Ground state of 16 particles with the inverse-cube repulsion 1/r³ in a 2D harmonic trap

16 identical classical particles move in 2 dimensions, each with the energy U = ρ²/2 at distance ρ from the centre. Each of the 120 pairs adds v = 1/r³, with r the straight-line distance. Enclose the lowest energy E₀ over all configurations.

Bounds, including the cost of any other n, are rounded outwards (lower ones down, upper ones up). Gaps come from the printed bounds.

The tangent in r² at r = 2.17 gives v ≥ 0.24465 − 0.031175r² (rounded outwards). As Σ_pairs r² ≤ 16 Σρ², each particle is left with U − 0.4988ρ² ≥ 0, and E₀ ≥ 29.3. A regular 16-gon at ρ = 2.28 has the distances 0.89, 1.745, 2.533, 3.224, 3.792, 4.213, 4.472, 4.56. Unrounded, they give v = 1.42, 0.188, 0.0615, 0.0298, 0.0183, 0.0134, 0.0112, 0.0105, with U = 2.5992, so E₀ ≤ 69.6.

The best of 600 numerical descents (5 mirror lines), with its particles grouped by ρ, and with distances and energies from the unrounded positions:
particles | ρ | azimuths φ (°) | nearest r | ΣU | Σv within
1 | 0 | – | 1.157 | 0 | 0
5 | 1.157 | 0 72 144 216 288 | 1.157 | 3.344 | 2.459
5 | 2.117 | 36 108 180 252 324 | 1.363 | 11.200 | 0.401
5 | 2.398 | 0 72 144 216 288 | 1.241 | 14.372 | 0.276
Pairs between rows add 3.232 (1 with 2), 0.527 (1 with 3), 0.363 (1 with 4), 4.599 (2 with 3), 3.673 (2 with 4), 3.749 (3 with 4). The total, verified and rounded up, gives E₀ ≤ 48.195.

Let K(x, x′) = Σ_m K_m(ρ, ρ′) cos m(φ − φ′). If each K_m is a positive semidefinite form in a few functions of ρ, then Σ_ij K, with i = j included, is a sum of squares. Subtracting it and sharing the one-body terms among the pairs gives E₀ ≥ 120 min [v − 2K(x, x′) + W(x) + W(x′)] with W = [U − K(x, x)]/15. With functions adapted to the trial configuration above, a semidefinite program picks K at sampled positions, and the minimum is then bounded rigorously on small cells, and far out by the growth of U. Its dual, the relaxed optimum, is a pair distribution that no configuration need have. The table gives its (uncertified) particle count and mean ρ in zones cut midway between the rows above, omitting zones with under 0.01 and merging neighbours whose means nearly coincide. Gaps are relative to 16a|v′(a)| = 25.2, with a = 1.24 the median nearest distance.
functions for m = 0, 1, … | relaxed optimum | lower bound | gap | seconds
3 2 1 1 | 0.27 at 0.26, 12.12 at 1.31, 1.37 at 1.91, 2.24 at 2.7 | 37.9 | 41% | 6.2
4 2 2 2 1 1 | 1.58 at 0.44, 3.65 at 0.94, 9.13 at 1.93, 1.64 at 2.65 | 42.45 | 23% | 6.5
5 4 3 3 2 2 1 1 1 | 0.41 at 0.18, 4.84 at 0.98, 6.37 at 1.98, 4.38 at 2.39 | 47.06 | 4.5% | 8.6
7 5 5 4 4 4 3 3 2 2 1 1 1 | 1.01 at 0.24, 5.31 at 1.18, 9.68 at 2.27 | 48.060 | 0.54% | 7.8
9 7 7 6 6 6 5 5 4 4 3 3 3 2 2 2 1 1 | 0.94 at 0.05, 5.24 at 1.16, 4.06 at 2.12, 5.76 at 2.37 | 48.143 | 0.21% | 21

A harmonic costs nothing on a thin ring where its own sum vanishes. On the trial's first row of 5, the unrounded angles give Σ_ij cos m(φ − φ′) = 0, 0, 0, 0, 25, 0, 0, 0, 0, 25, 0, 0, 0, 0 for m = 1 to 14. Of the best kernel's gap of 0.052 (with shares from unrounded values), 10% is the trial's Σ_ij K, led by m = 0 (9%). Passing from sampled positions to whole cells loses 67%, and the rest is pairs above the minimum.

The number n of particles with ρ < 0.5625 is 1 in the trial and 0.92 in the best kernel's relaxed optimum. Adding up the table's zones by their means would give 0.94, but the cut runs through a zone. Once n is fixed, pairs with two, one or no particles there can have separate minima. For n = 1 a new kernel gives 15 × 0.403266 + 105 × 0.40091 ≥ 48.144. One more kernel is made for n = 0 and one for n = 2 to 16 together (57 s in all), and each n takes the best bound from any kernel, the earlier ones included:
n | E, at least
0 | 48.328
1 | 48.144
2 | 48.444
3 | 48.930
4 to 16 | 49.509
Every ground state thus has n = 1, and any other n costs at least 0.13 more. In all, 48.144 ≤ E₀ ≤ 48.195, a gap of 0.20% against the tangent's 75%.